Ground state of 4 logarithmic charges on the interval (−1, 2) beside 3 fixed charges

4 classical unit charges move on the interval (−1, 2), with the pair energy −ln|x − x′|. Each also has the energy U(x) = −ln|x + 1| − 5 ln|x| − ln|x − 2|, from a charge 1 fixed at −1, a charge 5 fixed at 0 and a charge 1 fixed at 2. Find the lowest energy E₀, and how many charges lie on each side of 0.

Bounds, including the cost of any other n, are rounded outwards (lower ones down, upper ones up). Gaps come from the printed bounds.

With the order fixed, and the number n of charges left of 0, every term is convex, so the energy lies above its tangent plane and a stationary point is that sector's minimum. Following Stieltjes, let y = Π(x − x_i). The force on x_i from the other mobile charges is y″/(2y′), and must equal U′ = −1/(x + 1) − 5/x − 1/(x − 2). So (x³ − x² − 2x)y″ + (14x² − 12x − 20)y′ vanishes at all 4 zeros of y, and is a multiple of y. The leading power fixes the factor as 68x + λ, with λ still free.

Moving 68xy to the left leaves a tridiagonal eigenvalue problem for λ:
1 ↦ −68x
x ↦ −54x² − 12x − 20
x² ↦ −38x³ − 26x² − 44x
x³ ↦ −20x⁴ − 42x³ − 72x²
x⁴ ↦ −60x⁴ − 104x³
The leading minors of λ minus this matrix, by the three-term recursion, are
λ
λ² + 12λ − 1360
λ³ + 38λ² − 3424λ − 35360
λ⁴ + 80λ³ − 4564λ² − 212000λ + 2235840
λ⁵ + 140λ⁴ − 1844λ³ − 564880λ² − 3362240λ + 207699200

The last has 5 real roots. Each gives a y with a different n, as isolating its zeros in interval arithmetic shows, so every sector is covered. Σx and E use the unrounded zeros.
λ | Σx | zeros | n | E, at least
−118.329 | −2.916 | −0.95, −0.837, −0.67, −0.459 | 4 | 18.0515
−70.493 | −0.525 | −0.936, −0.79, −0.57, 1.771 | 3 | 5.6800
−25.848 | 1.708 | −0.913, −0.707, 1.481, 1.847 | 2 | −1.6839
16.585 | 3.829 | −0.865, 1.198, 1.613, 1.883 | 1 | −4.349705
58.085 | 5.904 | 0.95, 1.363, 1.687, 1.904 | 0 | −2.2959
Each sector attains its E, so −4.349705 ≤ E₀ ≤ −4.349704, with n = 1. Any other n costs at least 2.0 more. For n = 1, y ≈ x⁴ − 3.829x³ + 3.167x² + 2.608x − 3.146.

Cluster bounds, for comparison. Averaging over all subsets of m charges, E is 12/(m(m − 1)) times the mean energy of a subset in the weaker field tU, with t = (m − 1)/3. The same equation gives a subset's minimum. The last column is the gap per pair, relative to the unit coupling.
m | t | best positions | minimum | factor | lower bound | gap
2 | 1/3 | −0.863, 1.769 | −1.21195 | 6 | −7.272 | 49%
3 | 2/3 | −0.864, 1.373, 1.852 | −2.75315 | 2 | −5.507 | 19%